Effective mass along ∇x from the ground state's density, in a body-centred cubic lattice with space group I4̄3d

In the infinite continuum, H = −∇² + (∇²√ρ)/√ρ has ground state √ρ, where

ρ = 1 − 0.3 C₁
C₁ = sin 3x cos y + cos 3x sin z + cyclic

For small k along ∇x the lowest band is φ|k|². Bound φ = m/m*, which is also a mean-field condensate's superfluid fraction at this density. “+ cyclic” adds the two images, under x → y → z → x, of all the terms before it in its sum.

Bounds and percentage ranges are rounded outwards (lower limits down, upper ones up). Percentages come from the printed numbers.

For periodic u, the state √ρ exp(iκ(x + u)) has energy κ²J, where J = ⟨ρ|∇(x + u)|²⟩ is a mean over the cell. The best u is exact to order κ², so φ = min J. Subdividing the cell proves 0.09 ≤ ρ ≤ 1.91, so φ ≥ 0.09. By Cauchy–Schwarz, any conserved current also gives a lower bound. A uniform one gives φ ≥ 1/⟨1/ρ⟩ ≥ 0.81, and straight streamlines (Leggett) the mean of each line's harmonic mean, φ ≥ 0.88. At fixed x, ρ averages to 1, so no u(x) improves on φ ≤ 1.

Any u has a residual r = ∇·ρ∇(x + u), and correcting it would lower J by exactly ⟨r (−∇·ρ∇)⁻¹ r⟩. Replacing ρ there by its extremes puts the minimum between J − R/0.09 and J − R/1.91, where R = ⟨r (−∇²)⁻¹ r⟩. These 18 waves are needed, with −∇²f = tf:

wave | t | mean square
f₁ = cos 3x cos y − sin 3x sin z | 10 | 1/2
f₂ = cos x cos 3y − sin x sin 3z | 10 | 1/2
f₃ = sin 2x cos 2y + sin 2x cos 2z | 8 | 1/2
f₄ = cos 3x sin 2y cos z + sin 3x sin y sin 2z | 14 | 1/4
f₅ = cos 2x cos 3y sin z − cos 2x cos y sin 3z | 14 | 1/4
f₆ = sin x sin 3y sin 2z + cos x sin 2y cos 3z | 14 | 1/4
f₇ = sin 4x cos 2y − sin 4x cos 2z | 20 | 1/2
f₈ = sin 2x cos 4y − sin 2x cos 4z | 20 | 1/2
f₉ = sin 3x sin 3y sin 2z − cos 3x sin 2y cos 3z | 22 | 1/4
f₁₀ = cos 2x cos 3y sin 3z | 22 | 1/8
f₁₁ = cos 4x cos 3y sin z + cos 4x cos y sin 3z | 26 | 1/4
f₁₂ = cos 3x sin 4y cos z − sin 3x sin y sin 4z | 26 | 1/4
f₁₃ = cos x sin 4y cos 3z − sin x sin 3y sin 4z | 26 | 1/4
f₁₄ = sin 4x cos 4y + sin 4x cos 4z | 32 | 1/2
f₁₅ = cos 6x cos y sin z | 38 | 1/8
f₁₆ = cos x sin 6y cos z − sin x sin y sin 6z | 38 | 1/4
f₁₇ = sin 6x cos 2y + sin 6x cos 2z | 40 | 1/2
f₁₈ = sin 2x cos 6y + sin 2x cos 6z | 40 | 1/2

∇x·∇C₁ = 3 f₁ + f₂. So u = 0 has r = −0.9 f₁ − 0.3 f₂ and R = 0.9²×(1/2)/10 + 0.3²×(1/2)/10 ≈ 0.04500, giving 0.500 ≤ φ ≤ 0.977, which gains nothing from below. Next vary u in f₁ and f₂.

−∇·(C₁∇f₁) = −f₃ + (7/2) f₄ − (7/2) f₅ + (5/2) f₇ − (5/2) f₈ − (11/2) f₉ + (13/2) f₁₁ + (13/2) f₁₂ + 4 f₁₄ + 19 f₁₅ + 5 f₁₇
−∇·(C₁∇f₂) = f₃ + (7/2) f₅ − (7/2) f₆ + (5/2) f₇ + (5/2) f₈ + 11 f₁₀ + (13/2) f₁₁ + (13/2) f₁₃ + 4 f₁₄ + (19/2) f₁₆ + 5 f₁₈

With coefficients c₁ and c₂, J = 1 + 0.9 c₁ + 0.3 c₂ + 5 c₁² + 5 c₂². Near its minimum, u = −0.09 f₁ − 0.03 f₂ has J ≈ 0.9550 and
r = 0.018 f₃ − 0.0945 f₄ + 0.063 f₅ + 0.0315 f₆ − 0.09 f₇ + 0.045 f₈ + 0.1485 f₉ − 0.099 f₁₀ − 0.234 f₁₁ − 0.1755 f₁₂ − 0.0585 f₁₃ − 0.144 f₁₄ − 0.513 f₁₅ − 0.0855 f₁₆ − 0.135 f₁₇ − 0.045 f₁₈.
Then R ≈ 0.00317 (its largest parts being 27% from f₁₅, 17% from f₁₁ and 10% from f₁₄), so 0.919 ≤ φ ≤ 0.954. The best u has the symmetry of ∇x·∇ρ, and all such waves up to a cutoff give:

symmetrized waves in u | J ≤ | φ ≥ | φ ≤ | width/(1 − φ) | time
10 with t ≤ 10 | 0.955 | 0.919 | 0.954 | 71% | 1 ms
23 with t ≤ 20 | 0.955 | 0.923 | 0.954 | 63% | 1 ms
53 with t ≤ 34 | 0.953 | 0.936 | 0.953 | 35% | 6 ms
117 with t ≤ 56 | 0.9512 | 0.9488 | 0.9511 | 4.7% | 2 ms
261 with t ≤ 98 | 0.95093 | 0.95048 | 0.95091 | 0.88% | 22 ms
443 with t ≤ 142 | 0.95089 | 0.95073 | 0.95088 | 0.31% | 48 ms

So 1.05165 ≤ m*/m ≤ 1.05183. The table's percentages take 1 − φ as 0.04912. Second order in ρ − 1 gives 1 − 0.04500, which is provably too high, by 8.3% to 8.7% of 1 − φ.

Changing the modulation gives:

ρ | second order | certified φ
1 − 0.15 C₁ | 0.9888 | [0.9885, 0.9886]